Three lower bounds compared for a hindered plane rotor

(a) A plane rotor has H = −d²/dθ² + V with V = (1/2) cos θ + (1/10) cos 3θ, on 2π-periodic functions and in units of its rotational constant. E₀ is its lowest energy among states odd in θ. Bound E₀ by a solvable potential, by a factorization and by Temple's inequality.
(b) As in (a), with V = (1/2) cos θ + (1/2) cos 3θ.
(c) As in (a), with V = (1/2) cos θ + cos 3θ.

Bounds are rounded outwards (lower ones down, upper ones up), and energy variances are rounded up. Gaps, percentages and ratios of misses come from the rounded numbers as printed.

(a) Writing ψ = f(θ) sin θ turns H into −∇² + V on f, where ∇²f = f″ + 2f′ cot θ, with weight sin²θ, and V gains the constant 1. With c = cos θ ∈ [−1, 1] and the constant 1 included, V = 2c³/5 + c/5 + 1.

Without V, level n is n(n + 2). Since
  V − 2/5 = 2c³/5 + c/5 + 3/5 = (c + 1)[(2/5)(c − 1/2)² + 1/2] ≥ 0
min–max gives E₀ ≥ 2/5.

For real W(θ), integrating ‖f′ + Wf‖² by parts gives H = A†A + U, with A = d/dθ + W and U = V + div W − W², where div W = W′ + 2W cot θ. As A†A ≥ 0, E₀ ≥ inf U, and a number lies under U if the difference can be written with no negative term. With W = (bc² + a) sin θ, U = b²c⁶ + (2ab − b²)c⁴ + (5b + 2/5)c³ + (a² − 2ab)c² + (3a − 2b + 1/5)c + 1 − a², and inf U is largest near a = −0.120 and b = −0.0791. For W = (−2c²/25 − 3/25) sin θ,
  div W = −2c³/5 − c/5 and W² = −4c⁶/625 − 8c⁴/625 + 3c²/625 + 9/625
  U = 4c⁶/625 + 8c⁴/625 − 3c²/625 + 616/625
  U − 133/135 = 4c⁶/625 + 8c⁴/625 − 3c²/625 + 7/16875 = (c² − 1/6)²(4c²/625 + 28/1875) ≥ 0
so E₀ ≥ 133/135 > 0.98518.

Let E₁ be the next level in this sector. Without V, level n is n(n + 2). Since
  V − 2/5 = 2c³/5 + c/5 + 3/5 = (c + 1)[(2/5)(c − 1/2)² + 1/2] ≥ 0
min–max gives E₁ ≥ 3 + 2/5 = 17/5. If E₁ ≥ ρ, then (H − E₀)(H − ρ) ≥ 0, so a state of mean energy η < ρ and variance σ² gives Temple's bounds η − σ²/(ρ − η) ≤ E₀ ≤ η.

For f = 1 − c/10, (H − 1)f = −c⁴/25 + 2c³/5 − c²/50 − c/10. Averaging over the normalized measure, ⟨cⁿ⁺²⟩/⟨cⁿ⟩ = (n + 1)/(n + 4) and odd moments vanish, so ⟨c²⟩ = 1/4, ⟨c⁴⟩ = 1/8, ⟨c⁶⟩ = 5/64 and ⟨c⁸⟩ = 7/128. Then
  ‖f‖² = ⟨c²/100 − c/5 + 1⟩ = 1/400 + 1 = 401/400
  (f, (H − 1)f) = ⟨c⁵/250 − 2c⁴/25 + 201c³/500 − c²/100 − c/10⟩ = −1/100 − 1/400 = −1/80
  ‖(H − 1)f‖² = ⟨c⁸/625 − 4c⁷/125 + 101c⁶/625 − c⁵/125 − 199c⁴/2500 + c³/250 + c²/100⟩ = 7/80000 + 101/8000 − 199/20000 + 1/400 = 421/80000
so η = 1 + (−1/80)/(401/400) = 396/401 and σ² = (421/80000)/(401/400) − (5/401)² < 0.0051. Thus E₀ ≥ 396/401 − 0.0051/(17/5 − 396/401) > 0.98541.

So 0.98541 ≤ E₀ ≤ 0.98754, a gap of 0.13% of the height above the bottom of the well (1.59). Numerically (uncertified) E₀ ≈ 0.986521. On the same scale the lower bounds 0.40000, 0.98518 and 0.98541 miss it by 37%, 0.084% and 0.070%, and the upper by 0.064%. Here Temple's inequality comes 0.001341/0.001111 ≈ 1.2 times closer than the factorization.

(b) With c = cos θ ∈ [−1, 1] and the constant 1 included, V = 2c³ − c + 1.

Without V, level n is n(n + 2). Since
  V = 2c³ − c + 1 = (c + 1)[(c − 1)² + c²] ≥ 0
min–max gives E₀ ≥ 0.

With W = (bc² + a) sin θ, U = b²c⁶ + (2ab − b²)c⁴ + (5b + 2)c³ + (a² − 2ab)c² + (3a − 2b − 1)c + 1 − a², and inf U is largest near a = 0.0665 and b = −0.400. For W = (1/15 − 2c²/5) sin θ,
  div W = c − 2c³ and W² = −4c⁶/25 + 16c⁴/75 − 13c²/225 + 1/225
  U = 4c⁶/25 − 16c⁴/75 + 13c²/225 + 224/225
  U − 719/729 = 4c⁶/25 − 16c⁴/75 + 13c²/225 + 169/18225 = (c² − 13/18)²(4c²/25 + 4/225) ≥ 0
so E₀ ≥ 719/729 > 0.9862.

Without V, level n is n(n + 2). Since
  V = 2c³ − c + 1 = (c + 1)[(c − 1)² + c²] ≥ 0
min–max gives E₁ ≥ 3.

For f = 1, (H − 1)f = 2c³ − c. Averaging over the normalized measure, ⟨cⁿ⁺²⟩/⟨cⁿ⟩ = (n + 1)/(n + 4) and odd moments vanish, so ⟨c²⟩ = 1/4, ⟨c⁴⟩ = 1/8 and ⟨c⁶⟩ = 5/64. Then
  (f, (H − 1)f) = ⟨2c³ − c⟩ = 0
  ‖(H − 1)f‖² = ⟨4c⁶ − 4c⁴ + c²⟩ = 5/16 − 1/2 + 1/4 = 1/16
so η = 1 and σ² = 1/16. Thus E₀ ≥ 1 − (1/16)/(3 − 1) = 31/32 > 0.9687.

So 0.9862 ≤ E₀ ≤ 1.0000, a gap of 0.69% of the height above the bottom of the well (2.00). Numerically (uncertified) E₀ ≈ 0.99583. On the same scale the lower bounds 0.0000, 0.9862 and 0.9687 miss it by 50%, 0.48% and 1.4%, and the upper by 0.21%. Here the factorization comes 0.02713/0.00963 ≈ 2.8 times closer than Temple's inequality.

(c) With c = cos θ ∈ [−1, 1] and the constant 1 included, V = 4c³ − 5c/2 + 1.

Without V, level n is n(n + 2). Since
  V + 1/2 = 4c³ − 5c/2 + 3/2 = (c + 1)[4(c − 1/2)² + 1/2] ≥ 0
min–max gives E₀ ≥ −1/2.

With W = (bc² + a) sin θ, U = b²c⁶ + (2ab − b²)c⁴ + (5b + 4)c³ + (a² − 2ab)c² + (3a − 2b − 5/2)c + 1 − a², and inf U is largest near a = 0.275 and b = −0.793. For W = (23/80 − 4c²/5) sin θ,
  div W = 197c/80 − 4c³ and W² = −16c⁶/25 + 11c⁴/10 − 3473c²/6400 + 529/6400
  U = 16c⁶/25 − 11c⁴/10 + 3473c²/6400 − 3c/80 + 5871/6400
  U − 91/100 = (9/188)(c − 47/120)² + (16/25)c²(c² − 7/8)² + c⁴/50 + 1439c²/300800 ≥ 0
so E₀ ≥ 91/100 = 0.91.

Without V, level n is n(n + 2). Since
  V + 1/2 = 4c³ − 5c/2 + 3/2 = (c + 1)[4(c − 1/2)² + 1/2] ≥ 0
min–max gives E₁ ≥ 3 − 1/2 = 5/2.

For f = 1, (H − 1)f = 4c³ − 5c/2. Averaging over the normalized measure, ⟨cⁿ⁺²⟩/⟨cⁿ⟩ = (n + 1)/(n + 4) and odd moments vanish, so ⟨c²⟩ = 1/4, ⟨c⁴⟩ = 1/8 and ⟨c⁶⟩ = 5/64. Then
  (f, (H − 1)f) = ⟨4c³ − 5c/2⟩ = 0
  ‖(H − 1)f‖² = ⟨16c⁶ − 20c⁴ + 25c²/4⟩ = 5/4 − 5/2 + 25/16 = 5/16
so η = 1 and σ² = 5/16. Thus E₀ ≥ 1 − (5/16)/(5/2 − 1) = 19/24 > 0.791.

So 0.910 ≤ E₀ ≤ 1.000, a gap of 3.7% of the height above the bottom of the well (2.46). Numerically (uncertified) E₀ ≈ 0.9627. On the same scale the lower bounds −0.500, 0.910 and 0.791 miss it by 59%, 2.1% and 7.0%, and the upper by 1.5%. Here the factorization comes 0.1717/0.0527 ≈ 3.3 times closer than Temple's inequality.